Temple and Schur bounds for Ni₆ as a ring of 6

All 6 sites are Ni²⁺ (s = 1). H = Σ J Sᵢ·Sⱼ over 6 bonds (model values, cm⁻¹):
J = 10 on 1–2, 2–3, 3–4, 4–5, 5–6
J = 8 on 1–6
Bound E(S), the lowest energy of total spin S, and find the ground state's spin.

Bounds are rounded outwards (lower ones down, upper ones up), and the squared elements w and the terms of Schur's sum are rounded up. Errors and differences come from the printed numbers.

With S(…) summing spins, H is H₀ = 10 S(1,3)·S₂ + 10 S(4,6)·S₅ plus V = 8 S₁·S₆ + 10 S₃·S₄. If S(1,3), S(1,2,3), S(4,6) and S(4,5,6) have spins a, b, c and d, H₀ has Kambe's levels ε = −5 a(a+1) + 5 b(b+1) − 5 c(c+1) + 5 d(d+1) − 20. Piece by piece,
  8 S₁·S₆ ≥ −8×1×(1 + 1) = −16
  10 S₃·S₄ ≥ −10×1×(1 + 1) = −20
So V ≥ −16 − 20 = −36.

By Weyl, a sector's nth level is at least its nth ε − 36; ρ is this bound for n = 2. Its first Kambe state has ⟨H⟩ = η ≥ E, where each bond of V adds J × projection factors × the dot product of the groups it joins. V's squared elements w to other states follow from 6j symbols, and only nonzero ones are listed. Temple gives E ≥ η − Σw/(ρ − η) if η < ρ. The Schur complement gives E ≥ L if L < ρ and Σ w/(ε − 36 − L) ≤ η − L.

S = 0, 15 multiplets: (a, b, c, d) = (2, 1, 2, 1) at ε = −60, (1, 0, 1, 0) at −40, (1, 1, 2, 1) at −40, (2, 1, 1, 1) at −40, …
  η = −60 + 8×(3/4)×(3/4)×(−2) + 10×(3/4)×(3/4)×(−2) = −80.25, and ρ = −76.
  To (1, 0, 1, 0) at −40: w = (8 + 10)²×25/108 = 75
  To (1, 1, 2, 1) at −40: w = (8 − 10)²×15/64 = 0.9375
  To (2, 1, 1, 1) at −40: w = (8 − 10)²×15/64 = 0.9375
  To (1, 1, 1, 1) at −20: w = (8 + 10)²×25/576 < 14.063
  To (2, 2, 2, 2) at −20: w = (8 + 10)²×27/320 < 27.338
  To (1, 2, 2, 2) at 0: w = (8 − 10)²×1/320 = 0.0125
  To (2, 2, 1, 2) at 0: w = (8 − 10)²×1/320 = 0.0125
  To (1, 2, 1, 2) at 20: w = (8 + 10)²×1/8640 = 0.0375
  Temple: E ≥ −80.25 − 118.3385/4.25 ≥ −108.10, worse than Weyl's −96.
  Schur: L = −87.97 works, as 75/11.97 + 0.9375/11.97 + 0.9375/11.97 + 14.063/31.97 + 27.338/31.97 + 0.0125/51.97 + 0.0125/51.97 + 0.0375/71.97 ≤ 6.2657 + 0.0784 + 0.0784 + 0.4399 + 0.8552 + 0.0003 + 0.0003 + 0.0006 = 7.7188 ≤ 7.72.

S = 1, 36 multiplets: (a, b, c, d) = (2, 1, 2, 1) at ε = −60, (1, 0, 2, 1) at −50, (2, 1, 1, 0) at −50, (1, 1, 2, 1) at −40, …
  η = −60 + 8×(3/4)×(3/4)×(−1) + 10×(3/4)×(3/4)×(−1) = −70.125, and ρ = −86.
  To (1, 0, 2, 1) at −50: w = (8 − 10)²×5/16 = 1.25
  To (2, 1, 1, 0) at −50: w = (8 − 10)²×5/16 = 1.25
  To (1, 1, 2, 1) at −40: w = (8 − 10)²×15/256 < 0.2344
  To (2, 1, 1, 1) at −40: w = (8 − 10)²×15/256 < 0.2344
  To (2, 1, 2, 2) at −40: w = (8 + 10)²×27/256 < 34.18
  To (2, 2, 2, 1) at −40: w = (8 + 10)²×27/256 < 34.18
  To (1, 0, 1, 1) at −30: w = (8 + 10)²×25/432 = 18.75
  To (1, 1, 1, 0) at −30: w = (8 + 10)²×25/432 = 18.75
  To (1, 1, 1, 1) at −20: w = (8 + 10)²×25/2304 < 3.516
  To (1, 1, 2, 2) at −20: w = (8 − 10)²×5/256 < 0.07813
  To (2, 1, 1, 2) at −20: w = (8 − 10)²×1/256 < 0.01563
  To (1, 2, 2, 1) at −20: w = (8 − 10)²×1/256 < 0.01563
  To (2, 2, 1, 1) at −20: w = (8 − 10)²×5/256 < 0.07813
  To (2, 2, 2, 2) at −20: w = (8 + 10)²×81/1280 < 20.51
  To (1, 1, 1, 2) at 0: w = (8 + 10)²×5/6912 < 0.2344
  To (1, 2, 1, 1) at 0: w = (8 + 10)²×5/6912 < 0.2344
  To (1, 2, 2, 2) at 0: w = (8 − 10)²×3/1280 = 0.009375
  To (2, 2, 1, 2) at 0: w = (8 − 10)²×3/1280 = 0.009375
  To (1, 2, 1, 2) at 20: w = (8 + 10)²×1/11520 < 0.02813
  Temple fails, as η ≥ ρ.
  Schur: L = −86.37 works, as 1.25/0.37 + 1.25/0.37 + 0.2344/10.37 + 0.2344/10.37 + 34.18/10.37 + 34.18/10.37 + 18.75/20.37 + 18.75/20.37 + 3.516/30.37 + 0.07813/30.37 + 0.01563/30.37 + 0.01563/30.37 + 0.07813/30.37 + 20.51/30.37 + 0.2344/50.37 + 0.2344/50.37 + 0.009375/50.37 + 0.009375/50.37 + 0.02813/70.37 ≤ 3.379 + 3.379 + 0.023 + 0.023 + 3.297 + 3.297 + 0.921 + 0.921 + 0.116 + 0.003 + 0.001 + 0.001 + 0.003 + 0.676 + 0.005 + 0.005 + 0.001 + 0.001 + 0.001 = 16.053 ≤ 16.245.

S = 2, 40 multiplets: (a, b, c, d) = (2, 1, 2, 1) at ε = −60, (1, 1, 2, 1) at −40, (2, 1, 1, 1) at −40, (2, 1, 2, 2) at −40, …
  η = −60 + 8×(3/4)×(3/4) + 10×(3/4)×(3/4) = −49.875, and ρ = −76.
  To (1, 1, 2, 1) at −40: w = (8 − 10)²×15/256 < 0.2344
  To (2, 1, 1, 1) at −40: w = (8 − 10)²×15/256 < 0.2344
  To (2, 1, 2, 2) at −40: w = (8 + 10)²×243/1280 < 61.51
  To (2, 2, 2, 1) at −40: w = (8 + 10)²×243/1280 < 61.51
  To (1, 0, 2, 2) at −30: w = (8 − 10)²×1/16 = 0.25
  To (2, 2, 1, 0) at −30: w = (8 − 10)²×1/16 = 0.25
  To (1, 1, 1, 1) at −20: w = (8 + 10)²×25/2304 < 3.516
  To (1, 1, 2, 2) at −20: w = (8 − 10)²×9/256 < 0.1407
  To (2, 1, 1, 2) at −20: w = (8 − 10)²×9/1280 < 0.02813
  To (1, 2, 2, 1) at −20: w = (8 − 10)²×9/1280 < 0.02813
  To (2, 2, 1, 1) at −20: w = (8 − 10)²×9/256 < 0.1407
  To (2, 2, 2, 2) at −20: w = (8 + 10)²×189/6400 < 9.569
  To (1, 0, 1, 2) at −10: w = (8 + 10)²×1/432 = 0.75
  To (1, 2, 1, 0) at −10: w = (8 + 10)²×1/432 = 0.75
  To (1, 1, 1, 2) at 0: w = (8 + 10)²×1/768 < 0.4219
  To (1, 2, 1, 1) at 0: w = (8 + 10)²×1/768 < 0.4219
  To (1, 2, 2, 2) at 0: w = (8 − 10)²×7/6400 = 0.004375
  To (2, 2, 1, 2) at 0: w = (8 − 10)²×7/6400 = 0.004375
  To (1, 2, 1, 2) at 20: w = (8 + 10)²×7/172800 < 0.01313
  Temple fails, as η ≥ ρ.
  Schur: L = −80.17 works, as 0.2344/4.17 + 0.2344/4.17 + 61.51/4.17 + 61.51/4.17 + 0.25/14.17 + 0.25/14.17 + 3.516/24.17 + 0.1407/24.17 + 0.02813/24.17 + 0.02813/24.17 + 0.1407/24.17 + 9.569/24.17 + 0.75/34.17 + 0.75/34.17 + 0.4219/44.17 + 0.4219/44.17 + 0.004375/44.17 + 0.004375/44.17 + 0.01313/64.17 ≤ 0.057 + 0.057 + 14.751 + 14.751 + 0.018 + 0.018 + 0.146 + 0.006 + 0.002 + 0.002 + 0.006 + 0.396 + 0.022 + 0.022 + 0.01 + 0.01 + 0.001 + 0.001 + 0.001 = 30.277 ≤ 30.295.

S = 3, 29 multiplets: (a, b, c, d) = (2, 1, 2, 2) at ε = −40, (2, 2, 2, 1) at −40, (1, 1, 2, 2) at −20, (2, 1, 1, 2) at −20, …
  η = −40 + 8×(3/4)×(5/12)×2 + 10×(3/4)×(5/12)×2 = −28.75. The lowest ε is degenerate, so Weyl's E ≥ −76 stands.

Diagonalization certifies −83.3551 ≤ E(0) ≤ −83.3550. Errors from that upper end, relative to η − E ≈ −80.25 + 83.355 = 3.105, with Schur and Ritz keeping the lowest Kambe states exactly:
  Weyl: ≥ −96 (407%)
  Temple: ≥ −108.10 (797%)
  1 state: ≥ −87.97 (149%), ≤ −80.25 (100%)
  4 states: ≥ −84.20 (27%), ≤ −82.07 (41%)
  6 states: ≥ −83.88 (17%), ≤ −82.16 (38%)
  10 states: ≥ −83.414 (1.9%), ≤ −83.24 (3.7%)
  14 states: ≥ −83.3556 (0.019%), ≤ −83.3511 (0.13%)
Second-order perturbation theory, −80.25 − 75/20 − 0.9375/20 − 0.9375/20 − 14.063/40 − 27.338/40 − 0.0125/60 − 0.0125/60 − 0.0375/80 ≈ −85.13, is too low by 57% of η − E.

For other spins Weyl gives E(4) ≥ −56 from (2, 2, 2, 2), E(5) ≥ −26 from (2, 2, 2, 3), E(6) ≥ 4 from (2, 3, 2, 3). That leaves S = 0 and 1 open. With every sector diagonalized, E(0) ≤ −83.355 and any other spin has E ≥ −76.456, so 0 is lowest, by at least 6.899 cm⁻¹.